Bound states of a network with ten attractive vertices and four leads

The wires are AD, BE, CF, CJ, FG, FI, GH, HJ, IK, IL, LM of length 1; AB, AC of length 2. Half-infinite leads start at F, G, I and K. A continuous ψ has the energy ∫ψ′² + Σαψ(vertex)², with α = −1 at B, C, D, E, F, G, H, J, K and L; α = 0 at A, I and M. Count the levels λ = −κ² below the continuum, and bound them.

Bounds on λ and κ are rounded outwards (lower ones down, upper ones up), and for the supersolution κ coth κℓ is rounded down and κ/sinh κℓ up. Percentages and factors come from the printed bounds, and are rounded up.

For given vertex values, named after the vertices, the least energy is approached with ψ linear on the wires and nearly constant on the leads:

2A² + B²/2 + 3C²/2 + 2F² + G² + H² + 3I² + J² + L² + M² − AB − AC − 2AD − 2BE − 2CF − 2CJ − 2FG − 2FI − 2GH − 2HJ − 2IK − 2IL − 2LM
= (M − L)² + (1/2)(B − A − 2E)² − 2(E + A/2)² + 2(A − C/4 − D/2)² − (1/2)(D + C/2)² + (3/2)(C − 2F/3 − 2J/3)² + (G − F − H)² + (1/3)(J − 2F − 3H)² − 3(H + F)² + 2(F − I/2)² + (5/2)(I − 2K/5 − 2L/5)² − (2/5)(K + L)².

With four negative squares, there are exactly four negative levels. Only twelve squares appear, so there is also a bounded solution at exactly zero energy.

Cutting every wire at its midpoint lowers all levels, and forcing ψ = 0 at a vertex's neighbours raises the lowest. Either way, each attractive vertex is left at the centre of a star, whose κ solves one equation.

vertex | cut star | pinned star
B | κ[tanh(κ/2) + tanh(κ)] = 1, κ ≤ 0.888 | unbound: Σ1/ℓ = 3/2 ≥ 1
C | κ[2 tanh(κ/2) + tanh(κ)] = 1, κ ≤ 0.745 | unbound: Σ1/ℓ = 5/2 ≥ 1
D, E | κ[tanh(κ/2)] = 1, κ ≤ 1.544 | unbound: Σ1/ℓ = 1 ≥ 1
F | κ[1 + 3 tanh(κ/2)] = 1, κ ≤ 0.553 | unbound: Σ1/ℓ = 3 ≥ 1
G | κ[1 + 2 tanh(κ/2)] = 1, κ ≤ 0.624 | unbound: Σ1/ℓ = 2 ≥ 1
H, J, L | κ[2 tanh(κ/2)] = 1, κ ≤ 1.044 | unbound: Σ1/ℓ = 2 ≥ 1
K | κ[1 + tanh(κ/2)] = 1, κ ≤ 0.739 | unbound: Σ1/ℓ = 1 ≥ 1

So λ₁ ≥ −2.39. No pinned star binds, though the network does.

For given vertex values, the least energy plus κ²∫ψ² is a quadratic form. Its matrix Q has the diagonal α + κ×(leads) + Σκ coth κℓ and the off-diagonals −κ/sinh κℓ. At κ = 1.17, (κ coth κℓ, κ/sinh κℓ) is (1.419, 0.804) for ℓ = 1; (1.191, 0.228) for ℓ = 2. Rounded down and applied to (3, 26, 1, 6, 50, 1, 1, 1, 1, 1, 1, 1, 1), Q gives

A: 3.801×3 − 0.228×(26 + 1) − 0.804×6 = 0.423
B: 1.610×26 − 0.228×3 − 0.804×50 = 0.976
C: 3.029×1 − 0.228×3 − 0.804×(1 + 1) = 0.737
D: 0.419×6 − 0.804×3 = 0.102
E: 0.419×50 − 0.804×26 = 0.046
F: 4.427×1 − 0.804×(1 + 1 + 1) = 2.015
G: 3.008×1 − 0.804×(1 + 1) = 1.4
H: 1.838×1 − 0.804×(1 + 1) = 0.23
I: 5.427×1 − 0.804×(1 + 1 + 1) = 3.015
J: 1.838×1 − 0.804×(1 + 1) = 0.23
K: 1.589×1 − 0.804×1 = 0.785
L: 1.838×1 − 0.804×(1 + 1) = 0.23
M: 1.419×1 − 0.804×1 = 0.615

Such a positive vector with no negative row (a supersolution) makes Q positive semidefinite, so λ₁ ≥ −1.3689. In general Q has one negative pivot for each level below −κ². Take the pivots from A to M.

At κ = 1.161 they are 3.78, 1.58, 3.00, 0.239, 0.00022, 4.13, 2.83, 1.60, 5.23, 1.12, 1.45, 1.69, 1.03, and at 1.16 the negative one is E's −0.0012, so −1.3480 ≤ λ₁ ≤ −1.3456.
At κ = 0.889 they are 3.13, 1.16, 2.41, −0.0061, 0.307, 3.11, 2.14, 1.14, 4.35, 0.071, 0.925, 1.24, 0.625, and at 0.888 the negative ones are D's −0.0070 and J's −0.025, so −0.7904 ≤ λ₂ ≤ −0.7885.
At κ = 0.779 they are 2.90, 1.01, 2.20, −0.106, −0.530, 3.01, 1.90, 0.956, 4.03, 0.019, 0.604, 0.795, 0.162, and at 0.778 the negative ones are D's −0.11, E's −0.53 and M's −0.088, so −0.6069 ≤ λ₃ ≤ −0.6052.
At κ = 0.564 they are 2.50, 0.733, 1.83, −0.305, −0.986, 2.41, 1.40, 0.564, 3.29, −1.57, 0.421, 0.816, 0.00098, and at 0.563 the negative ones are D's −0.31, E's −0.99, J's −1.6 and M's −0.0024, so −0.3181 ≤ λ₄ ≤ −0.3169.

Against those upper bounds, κ² of the deepest cut stars overstates the binding energies by at most 78%, a factor of 3.1, 81% and a factor of 3.5, and the supersolution, with κ set just above the numerical ground state's, overstates the first by at most 1.8%.